Two-sided bounds on the three lowest ³P° levels of S¹⁴⁺

Two electrons move in continuous space around a fixed nucleus of charge 16. In atomic units,
H = p₁²/2 + p₂²/2 − 16/r₁ − 16/r₂ + 1/r₁₂.
The ³P° sector has L = 1, odd parity and antisymmetry in the positions of 1 and 2. Its continuum starts at E∞ = −128, the 1s energy of S¹⁵⁺. Enclose its lowest levels E₁ ≤ E₂ ≤ E₃, relative to the binding energies Bₖ = E∞ − Eₖ.

Bounds and the final ranges are rounded outwards (lower ends down, upper ends up). Gaps, shortfalls and percentages in the text come from the printed numbers, unless stated otherwise.

Dropping the repulsion. Removing the positive term 1/r₁₂ lowers every level and leaves the hydrogenic energies −128/n₁² − 128/n₂², of which those with both particles above 1s lie in the continuum. So E₁ ≥ −160.00 (1s2p), E₂ ≥ −142.23 (1s3p), E₃ ≥ −136.00 (1s4p) and E₄ ≥ −133.12 (1s5p). These products are antisymmetrized. The radial functions begin 1s ∝ exp(−16r), 2p ∝ r exp(−8r), 3p ∝ r(1 − (8/3)r) exp(−(16/3)r), 4p ∝ r(1 − 4r + 3.2r²) exp(−4r) and 5p ∝ r(1 − 4.8r + 6.144r² − 2.18r³) exp(−3.2r).

Bazley's projection. Part of the repulsion can be put back: summed over the lowest j of these states, Cauchy–Schwarz gives 1/r₁₂ ≥ Σ |m⟩(D⁻¹)ₘₙ⟨n| with Dₘₙ = ⟨m|r₁₂|n⟩. For 1s2p, 1s3p, 1s4p and 1s5p,
D ≈ [0.336, −0.103, −0.0419, −0.0249; −0.103, 0.790, −0.232, −0.0943; −0.0419, −0.232, 1.44, −0.397; −0.0249, −0.0943, −0.397, 2.28],
D⁻¹ ≈ [3.15, 0.478, 0.193, 0.0878; 0.478, 1.42, 0.274, 0.112; 0.193, 0.274, 0.786, 0.150; 0.0878, 0.112, 0.150, 0.470],
whose diagonal keeps 87%, 85%, 82% and 76% of their mean repulsions 3.61, 1.67, 0.955 and 0.617. Adding such a matrix, unrounded, to the j energies and diagonalizing gives the bounds below, for some of the j tried. States left out keep their energies, and are named in brackets where they set a bound.
j | up to | E₁ ≥ | E₂ ≥ | E₃ ≥ | E₄ ≥
1 | 1s2p | −157.03 | −142.23 (1s3p) | −136.00 (1s4p) | −133.12 (1s5p)
2 | 1s3p | −156.92 | −140.90 | −136.00 (1s4p) | −133.12 (1s5p)
3 | 1s4p | −156.89 | −140.83 | −135.26 | −133.12 (1s5p)
4 | 1s5p | −156.87 | −140.81 | −135.21 | −132.64
5 | 1s6p | −156.86 | −140.80 | −135.20 | −132.62
14 | 1s15p | −156.85 | −140.78 | −135.18 | −132.59

Temple and Lehmann. Take the bound on E₄ as ρ = −132.59. No level lies between E₃ and ρ, so (H − E₃)(H + 132.59) ≥ 0. Any ψ with ⟨H⟩ < −132.59 and variance σ² then gives E₃ ≥ ⟨H⟩ − σ²/(−132.59 − ⟨H⟩). Temple's bound uses the third Rayleigh–Ritz function, and Lehmann's the function that maximizes the right-hand side, among
ψ = [w₂P(Ω) + w₁P(Ω − 2)] exp(−16r₁ − 3.8r₂) + w₂P(Ω − 2) exp(−18r₁ − 18r₂) − (1 ↔ 2),
where wⱼ = xⱼ + iyⱼ, and each P(n) is any polynomial of degree n in r₁, r₂, r₁₂ (absent for n < 0). For φ = w₂ exp(−16r₁ − 3.8r₂), with θᵢ the angle at particle i,
Hφ/φ ≈ −135.22 − 8.4/r₂ + 1/r₁₂,
[H, r₁₂]φ/φ ≈ −3/r₁₂ + 16 cos θ₁ + 3.8 cos θ₂ + w₁/(w₂r₁₂),
so a factor 1 + 0.5r₁₂ cancels φ's pole at r₁₂ = 0. In ψ the exchange term adds a node there, which changes that factor to 1 + 0.25r₁₂. The table gives the Ritz upper bound, that function's variance, the two lower bounds, and the gap from Lehmann to Ritz.
Ω | terms | Ritz | σ² | Temple | Lehmann | gap/B₃ | seconds
1 | 4 | −17.6 | 6750 | – | – | – | 0.02
2 | 12 | −135.0697 | 0.155 | −135.133 | −135.129 | 0.0084 | 0.04
3 | 28 | −135.0708 | 0.0523 | −135.092 | −135.086 | 0.0021 | 0.08
4 | 55 | −135.0709 | 0.00752 | −135.0740 | −135.0731 | 3.1e-4 | 0.3
5 | 96 | −135.07097 | 7.22e-4 | −135.07127 | −135.07116 | 2.7e-5 | 0.7
6 | 154 | −135.070977 | 6.24e-5 | −135.071003 | −135.070995 | 2.5e-6 | 2
7 | 232 | −135.0709777 | 1.05e-5 | −135.0709820 | −135.0709805 | 4.0e-7 | 6
Up to Ω = 1 the Ritz value exceeds −132.59, so no lower bound is given. Interval arithmetic certifies −135.0709805 ≤ E₃ ≤ −135.0709777, and the upper bound gives the scale B₃ ≈ 7.071.

A certificate of 10 terms:
ψ = (1 − 3.82r₂ + 0.0191r₁₂ + 2.89r₂² − 0.0276r₁₂² + 0.0161r₂r₁₂²) w₂ exp(−16r₁ − 3.8r₂) + (−0.00961r₁) w₁ exp(−16r₁ − 3.8r₂) + (0.0178 + 0.127r₁ + 0.355r₁₂) w₂ exp(−18r₁ − 18r₂) − (1 ↔ 2)
has ⟨H⟩ ≈ −135.0708 and σ² ≈ 0.0518. Subtracting 0.0518/2.4808 gives E₃ ≥ −135.092, which is 0.0030 B₃ short of the upper bound. Refitting without each term in turn, with unrounded coefficients, multiplies the shortfall by 240, 270, 1.2, 300, 1.3, 1.2, 1.1, 1.1, 1.2, 2.1.

Uncertified moments of three trial functions for E₃, where a cusp is the mean logarithmic slope of ψ at contact:
function | Ritz, Ω = 2 | Lehmann, Ω = 2 | Ritz, Ω = 7
⟨r₁⟩ = ⟨r₂⟩ | 0.8019 | 0.8024 | 0.8091
⟨r₁₂⟩ | 1.514 | 1.515 | 1.529
⟨1/r₁₂⟩ | 0.9160 | 0.9137 | 0.9032
cusp in r₁ (Kato's value: −16) | −16.00 | −16.00 | −16.00

Level 2. The lower bound on E₃, rounded down, now serves as ρ = −135.08, with
ψ = [w₂P(Ω) + w₁P(Ω − 2)] exp(−16r₁ − 6.5r₂) + w₂P(Ω − 2) exp(−18r₁ − 18r₂) − (1 ↔ 2). Its first term has Hφ/φ ≈ −149.125 − 3/r₂ + 1/r₁₂.
Ω | terms | Ritz | σ² | Temple | Lehmann | gap/B₂ | seconds
1 | 4 | −138.5 | 62.4 | −157 | −156 | 1.4 | 0.01
2 | 12 | −140.48 | 10.0 | −142.4 | −140.76 | 0.022 | 0.05
3 | 28 | −140.5913 | 0.699 | −140.72 | −140.6004 | 7.2e-4 | 0.1
4 | 55 | −140.59549 | 0.0258 | −140.6002 | −140.59602 | 4.2e-5 | 0.3
5 | 96 | −140.595595 | 9.45e-4 | −140.59577 | −140.595644 | 3.9e-6 | 0.7
6 | 154 | −140.5955978 | 5.81e-5 | −140.595609 | −140.5956043 | 5.2e-7 | 2
7 | 232 | −140.59559786 | 1.183e-5 | −140.5956001 | −140.5955993 | 1.1e-7 | 4
At Ω = 2, by the unrounded values, Lehmann gives up about 0.090 in ⟨H⟩ to cut σ² from 10.0 to 1.93. So −140.5955993 ≤ E₂ ≤ −140.59559786, and the upper bound gives the scale B₂ ≈ 12.60.

A certificate of 9 terms:
ψ = (1 − 1.73r₂ − 0.525r₁r₂ + 0.524r₁r₁₂ − 5.17r₂³ + 1.08r₁r₂² − 1.08r₁r₂r₁₂) w₂ exp(−16r₁ − 6.5r₂) + (−0.0669 + 0.267r₁₂) w₂ exp(−18r₁ − 18r₂) − (1 ↔ 2)
has ⟨H⟩ ≈ −140.5810 and σ² ≈ 0.184. Subtracting 0.184/5.501 gives E₂ ≥ −140.615, which is 0.0015 B₂ short of the upper bound. Refitted without each term in turn, the shortfall grows by factors of 160, 42, 1.7, 1.7, 400, 1.5, 1.5, 2.2, 1.8.

Lehmann's bound on E₂ at Ω = 5, with other proved values of ρ, each rounded down, and its shortfall from the upper bound −140.59559786:
level that ρ bounds, and how | ρ | E₂ ≥ | shortfall/B₂
E₃, no repulsion | −136 | −140.595659 | 4.9e-6
E₃, Bazley, j = 14 | −135.18 | −140.595646 | 3.8e-6
E₃, as above | −135.08 | −140.595644 | 3.7e-6
Lehmann's method can also skip a level. Bazley gives E₄ ≥ −132.59, and if (H − E)(H + 132.59) is negative on a two-dimensional space, then two levels lie in between, so E₂ > E. At Ω = 5 that gives E₂ ≥ −140.595631, and cuts the shortfall from 3.7e-6 to 2.6e-6 B₂.

Level 1. The lower bound on E₂, rounded down, now serves as ρ = −140.6, with
ψ = [w₂P(Ω) + w₁P(Ω − 2)] exp(−16r₁ − 9.8r₂) + w₂P(Ω − 2) exp(−18r₁ − 18r₂) − (1 ↔ 2). Its first term has Hφ/φ ≈ −176.02 + 3.6/r₂ + 1/r₁₂.
Ω | terms | Ritz | σ² | Temple | Lehmann | gap/B₁ | seconds
0 | 1 | −154.1 | 136 | −164.2 | −164.2 | 0.35 | 0.01
1 | 4 | −156.317 | 14.1 | −157.22 | −156.64 | 0.011 | 0.01
2 | 12 | −156.4598 | 0.659 | −156.502 | −156.4657 | 2.1e-4 | 0.05
3 | 28 | −156.46239 | 0.0232 | −156.4639 | −156.46292 | 1.9e-5 | 0.1
4 | 55 | −156.462431 | 0.00215 | −156.46257 | −156.462529 | 3.4e-6 | 0.3
5 | 96 | −156.462432 | 3.68e-4 | −156.462456 | −156.462450 | 6.3e-7 | 0.7
6 | 154 | −156.46243277 | 7.11e-5 | −156.4624373 | −156.4624360 | 1.1e-7 | 2
At Ω = 2, by the unrounded values, Lehmann gives up about 0.011 in ⟨H⟩ to cut σ² from 0.659 to 0.260. So −156.4624360 ≤ E₁ ≤ −156.46243277, and the upper bound gives the scale B₁ ≈ 28.46.

A certificate of 8 terms:
ψ = (1 + 1.9r₂ + 0.2r₁₂ + 2.4r₂² − 0.54r₁r₂ + 0.55r₁r₁₂ − 0.2r₁₂² + 2.6r₂³) w₂ exp(−16r₁ − 9.8r₂) − (1 ↔ 2)
has ⟨H⟩ ≈ −156.46030 and σ² ≈ 0.0845. Subtracting 0.0845/15.8603 gives E₁ ≥ −156.4657, which is 1.1e-4 B₁ short of the upper bound. Refitted without each term in turn, the shortfall grows by factors of 1100, 120, 9.6, 5.9, 2.8, 2.9, 3.2, 2.3.

Where the slack in E₁ is. By quadrature, each range of the larger distance holds these shares of the Ritz function's probability and variance:
max(r₁, r₂) | probability at Ω = 5 | σ² at Ω = 2 | σ² at Ω = 5
below 0.03 | < 0.1% | 4.5% | 1.2%
0.03 to 0.1 | 1.2% | 47.7% | 26.5%
0.1 to 0.4 | 71.3% | 36.0% | 64.4%
0.4 to 0.9 | 27.2% | 9.6% | 7.6%
above 0.9 | 0.3% | 2.2% | 0.3%

Larger spaces. Extra terms can go into a higher degree, or into tighter exponentials. With each ρ unchanged:
level | added to ψ | Ω | terms | Ritz | Lehmann | gap/Bₖ | seconds
E₁ | none | 9 | 460 | −156.462432797 | −156.462432881 | 3.0e-9 | 10
E₁ | w₂P(Ω − 3) exp(−54r₁ − 54r₂) | 9 | 544 | −156.4624327978 | −156.4624328027 | 1.7e-10 | 20
E₁ | w₂P(Ω − 3) exp(−54r₁ − 54r₂) + w₂P(Ω − 4) exp(−160r₁ − 160r₂) | 10 | 820 | −156.46243279790 | −156.46243279848 | 2.0e-11 | 60
E₂ | none | 9 | 460 | −140.59559786 | −140.59559803 | 1.3e-8 | 10
E₂ | w₂P(Ω − 3) exp(−54r₁ − 54r₂) | 9 | 544 | −140.5955978681 | −140.5955978777 | 7.6e-10 | 20
E₂ | w₂P(Ω − 3) exp(−54r₁ − 54r₂) + w₂P(Ω − 4) exp(−160r₁ − 160r₂) | 10 | 820 | −140.5955978681 | −140.5955978694 | 1.0e-10 | 50
E₃ | none | 9 | 460 | −135.07097776 | −135.07097805 | 4.1e-8 | 30
E₃ | w₂P(Ω − 3) exp(−54r₁ − 54r₂) | 9 | 544 | −135.070977760 | −135.070977781 | 3.0e-9 | 40
E₃ | w₂P(Ω − 3) exp(−54r₁ − 54r₂) + w₂P(Ω − 4) exp(−160r₁ − 160r₂) | 10 | 820 | −135.0709777607 | −135.0709777634 | 3.8e-10 | 100
Each level's first gap divided by its second is 18 for E₁, 17 for E₂ and 14 for E₃. The best bounds are −156.46243279848 ≤ E₁ ≤ −156.46243279790, −140.5955978694 ≤ E₂ ≤ −140.5955978681 and −135.0709777634 ≤ E₃ ≤ −135.0709777607.

Bazley's slack. At j = 14, with an eigenvector of about 0.999 1s2p − 0.031 1s3p − 0.0099 1s4p − 0.0049 1s5p + …, the bound E₁ ≥ −156.85 falls short of the best upper bound by 0.014 B₁. By the unrounded bounds, adding the single state 2s2p recovers 5.6% of the shortfall, 2s3p 0.47%, 2p3s 0.28%, 2p3d 1.1%, 3s3p 0.025% and 3p3d 0.15%. These gains needn't add, and these states together recover 8.5%.

What follows. Far out, the outer electron feels −15/r, so B = 112.5/ν² defines an effective quantum number ν. One unit of energy is about 27.211 eV, and the approximate values come from the lower ends. The last 3 columns show how far each lower bound falls short of the best upper one, divided by that level's scale.
k | Bₖ | ≈ Bₖ in eV | ν | no repulsion | Bazley | Lehmann
1 | 28.46243279790 to 28.46243279848 | 774 | 1.988 to 1.989 | 0.12 | 0.014 | 2.0e-11
2 | 12.5955978681 to 12.5955978694 | 343 | 2.988 to 2.989 | 0.13 | 0.015 | 1.0e-10
3 | 7.0709777607 to 7.0709777634 | 192 | 3.988 to 3.989 | 0.13 | 0.015 | 3.8e-10
A separate calculation by the same method puts the ¹S ground state between −246.15712647427 and −246.15712647425, so in this nonrelativistic model E₁ lies 89.69469367577 to 89.69469367637 above it, or about 2441 eV.